Bounds on the barrier to linearity of triplet germylene

GeH₂ lies in the yz plane, with z pointing from Ge along the bisector of its two equal bonds. The geometries, and the symmetries whose lowest states are wanted, are (each labelled in its own group):
∠HGeH | Ge–H | state | configuration
119° | 1.55 Å | ³B₁ in C₂v | 8a₁² 4b₂² 9a₁¹ 4b₁¹
160° | 1.53 Å | ³B₁ in C₂v | 8a₁² 4b₂² 9a₁¹ 4b₁¹
180° | 1.50 Å | ³B₂g in D₂h | 6ag² 3b₂u² 3b₁u¹ 3b₃u¹

At each geometry Ĥ is the Coulomb Hamiltonian of 6 electrons (28 more are frozen) in 6 orbitals: the highest occupied orbitals of restricted Hartree–Fock in cc-pVTZ, and the virtual combinations that complete the STO-3G space by largest overlap. Its rounded integrals define a finite-basis problem, not the continuum one. Bound the energy differences, in mEh, from k Lanczos steps on each Hartree–Fock (HF) determinant. Bounds are rounded outwards. Widths are taken from the printed bounds; other table entries, intermediate steps and diagnostics use unrounded values.

As exceptions, Ritz differences, bounds on differences and percentages based on them come from bounds that are already rounded. The percentage after “at least” is rounded down.

Count each spectrum from its own HF energy (−2076.499 Eh at 119°), so that the first Lanczos element is a₁ = 0. Later diagonal elements are a_k, and off-diagonal ones b_k. β is the second level rounded down, proved by an untimed Cholesky factorization of the whole matrix with its lowest state lifted. Percentages are the largest uncertified weights of excitations.
∠HGeH | HF energy | states | second level | β | largest part of b₁² | b₁ | a₂ | b₂
119° | 0 | 51 | 67% 8a₁ → 9a₁ | 299 | 20% 8a₁ 4b₂ → 10a₁ 5b₂ | 177.13 | 1161.61 | 331.10
160° | 27.63708 | 51 | 85% 9a₁ → 10a₁ | 179 | 24% 8a₁ 4b₂ → 10a₁ 5b₂ | 184.47 | 1149.17 | 409.97
180° | 49.03226 | 27 | 74% 6ag → 7ag | 479 | 29% 6ag 3b₂u → 7ag 4b₂u | 197.45 | 1108.29 | 477.51

The lowest Ritz value U is an upper bound, and Temple's U − σ²/(β − U) a lower one. Lehmann's, the best from the same moments, is the lowest level after adding the diagonal element that makes β an eigenvalue. Take k = 2. At 119°, U = 1161.61/2 − √(1161.61²/4 + 177.13²) ≈ −26.41, with the residual σ = 331.10×26.41/√(177.13² + 26.41²) = 48.83, so Temple gives −26.41 − 48.83²/325.41 ≈ −33.8. Lehmann's extra element is 299 + 331.10²/(1161.61 − 299 + 177.13²/299) = 412.3, which gives −33.1. At 180°, U = 1108.29/2 − √(1108.29²/4 + 197.45²) ≈ −34.13, with the residual σ = 477.51×34.13/√(197.45² + 34.13²) = 81.33, so Temple gives −34.13 − 81.33²/513.13 ≈ −47.1. Lehmann's extra element is 479 + 477.51²/(1108.29 − 479 + 197.45²/479) = 799.8, which gives −44.2.

To enclose the difference between 180° and 119° (uncertified, 36.97), start from that of the HF energies, add a bound on the first one's correlation energy, and subtract the opposite bound on the second's. The correlation energies shown use Lehmann's bound:
k | ms | correlation, 119° | correlation, 180° | Ritz difference (no bound) | Temple | Lehmann | width/difference
1 | 0.2 | [−105.0, 0] | [−81.4, 0] | 49.0 | [−32.4, 154.1] | [−32.4, 154.1] | 5.0
2 | 0.3 | [−33.1, −26.4] | [−44.2, −34.1] | 41.3 | [28.3, 48.8] | [31.2, 48.1] | 0.46
3 | 0.4 | [−29.0, −27.9] | [−41.2, −39.0] | 37.93 | [34.3, 39.4] | [35.7, 39.1] | 0.092
4 | 0.5 | [−28.48, −28.27] | [−40.54, −40.17] | 37.13 | [36.53, 37.42] | [36.76, 37.35] | 0.016
6 | 0.7 | [−28.368, −28.359] | [−40.424, −40.416] | 36.98 | [36.963, 36.990] | [36.967, 36.985] | 0.00049

Against the uncertified −28.364 and −40.422, the printed upper bounds at k = 4 are off by 0.094 and 0.252, which cancel to 0.158 in their difference. In the enclosure they add, along with Lehmann's 0.116 and 0.118, to 0.58 before its own rounding. The first row to prove that 180° lies above 119° is k = 2. Correlation within this space lowers the difference by at least 24%.

∠HGeH | largest weights (uncertified) | correlation, k = 6 | above 119° | kJ/mol | CCSD(T), kJ/mol
119° | 97% ROHF | [−28.368, −28.359] | 0 | 0 | 0
160° | 97% ROHF | [−32.499, −32.447] | [23.497, 23.559] | [61.69, 61.86] | 58.8
180° | 95% ROHF and 1.8% 6ag → 7ag | [−40.424, −40.416] | [36.967, 36.985] | [97.05, 97.11] | 92.3

No other symmetry of the same spin in this space falls below these bounds. So in this model any path from 119° through the 180° geometry climbs at least 97.05 kJ/mol; other paths are not bounded. The last column, uncertified, correlates the valence electrons in all of cc-pVTZ. It puts 180° 4.9% below the middle of its interval.